Density-matrix conditions for a cuboctahedron in the attractive Hubbard model

The 12 sites have one orbital each, and the 24 bonds are 1–2–3, 4–5, 6–7, 8–9–10, 11–12, 1–3, 1–4, 1–5, 2–6, 2–8, 3–9, 3–10, 4–6, 4–7, 5–10, 5–12, 6–8, 7–11, 7–12, 8–11, 9–11 and 10–12. The Hamiltonian is H = −t Σ hᵢⱼ + U Σ nᵢ↑nᵢ↓, where hᵢⱼ = Σσ (c†ᵢσ cⱼσ + h.c.) hops along a bond. Here t = 1 and U = −4, so energies are in units of t.

We bound E₀, the lowest energy of this finite lattice model with eight electrons and any spin, by minimizing ⟨H⟩ under conditions that every two-electron density matrix obeys. The dual solutions are verified in interval arithmetic.

Bounds are rounded outwards (lower ones down, upper ones up). Gaps, gains and their percentages come from the printed numbers.

The one-electron levels are −4, −2 (three times), 0 (three times) and 2 (five times), so eight free electrons close a shell below a gap of 2.000. The best determinant found gives E₀ ≤ −25.333 and a Lanczos vector of spin 0 over 245,025 determinants gives E₀ ≤ −27.124, a correlation energy of 1.791.

Averaged over spin rotations and the 48 permutations of the sites that preserve H, the one- and two-electron density matrices have 163 distinct entries, which fix ⟨H⟩ and are tied by ⟨Σnᵢ⟩ = 8 and ⟨c†c(Σnᵢ − 8)⟩ = 0. Condition D asks for ⟨A†A⟩ ≥ 0 for every combination A of products cc, which gives blocks of 78 singlet and 66 triplet pairs. Alone, it lets all 28 electron pairs take the ground state of two electrons with the one-body terms divided by 7. That energy is at least −4.0875 for a singlet and −0.8572 for a triplet, so E₀ ≥ 28×(−4.0875) = −114.4500.

Q does the same for c†c†, and G for c†c less a constant, with 144 charge and 144 spin operators. T1 and T2 ask for ⟨A†A + AA†⟩ ≥ 0 with A made of ccc or of c†cc, in which three-electron terms cancel. Here their terms lie on at most two sites or on one of the 56 connected triples. Symmetry splits the blocks further.

conditions | largest block | seconds | E₀ ≥ | gap/correlation energy
DQ | 18 | 0.2 | −114.373 | 4872%
DG | 24 | 0.6 | −27.689 | 32%
DQG | 24 | 0.7 | −27.684 | 31%
DQG + T1 | 35 | 1.0 | −27.681 | 31%
DQG + T2 terms within a bond | 24 | 0.8 | −27.676 | 31%
DQG + T2 terms on any two sites | 66 | 1.3 | −27.606 | 27%
DQG + T1 + T2 | 108 | 5.3 | −27.453 | 18%

The optima found violate the missing conditions by these lowest eigenvalues, for A with a unit vector of coefficients over distinct products of spin orbitals.

optimum | Q (singlet, triplet) | G (charge, spin) | T1 (spin ½, 3/2) | T2 (spin ½, 3/2)
D | −0.13, −0.022 | −3.0, −3.6 | −0.29, −0.16 | −3.2, −3.0
DQ | imposed | −2.8, −3.1 | −0.26, −0.13 | −2.9, −2.8
DG | −0.019, ≥ 0 | imposed | −0.012, ≥ 0 | −0.036, −0.017
DQG | imposed | imposed | −0.011, ≥ 0 | −0.039, −0.018
DQG + T1 | imposed | imposed | imposed | −0.037, −0.017

A most violated T2 operator at the DQG optimum has 0%, 67% and 33% of its weight on one, two and three sites. Of the 0.231 that T1 and T2 gain together, T1 alone brings 1% and T2 within bonds 3%. Taking one block out of DQG lowers its unrounded bound by 85.683 for G's spin block, 0.037 for D's singlets, 0.036 for G's charge block, 0.012 for D's triplets and 0.006 for Q's singlets, and by under 0.001 for Q's triplets. Some of the uncertified optimal moments compare with the symmetry-averaged trial state's as follows.

moment | DQ | DQG | all five | trial state
⟨n₁↑n₁↓⟩ | 2.291 | 0.210 | 0.202 | 0.190
⟨h₁₂⟩ | 0.183 | 0.733 | 0.739 | 0.749
⟨S₁·S₂⟩ | −0.016 | −0.038 | −0.039 | −0.041
natural occupation 3 | 0.861 | 1.771 | 1.774 | 1.808
natural occupation 4 | 0.861 | 1.771 | 1.774 | 1.808
natural occupation 5 | 0.641 | 0.143 | 0.149 | 0.131
natural occupation 6 | 0.641 | 0.143 | 0.149 | 0.131

As the electron number N varies, the first three rungs give these lower bounds.

N | best determinant | trial spin | E₀ ≤ | DQ | DG | DQG | last gap/correlation energy
4 | −13.855 | 0 | −15.045 | −27.109 | −15.126 | −15.126 | 6.8%
5 | −16.344 | 1/2 | −17.426 | −42.813 | −18.337 | −18.337 | 84%
6 | −19.542 | 0 | −21.192 | −62.636 | −21.497 | −21.496 | 18%
7 | −22.077 | 1/2 | −23.512 | −86.505 | −24.618 | −24.615 | 77%
8 | −25.333 | 0 | −27.124 | −114.373 | −27.689 | −27.684 | 31%
9 | −26.877 | 1/2 | −28.541 | −146.205 | −30.218 | −30.125 | 95%
10 | −29.608 | 0 | −31.318 | −181.943 | −32.341 | −32.241 | 54%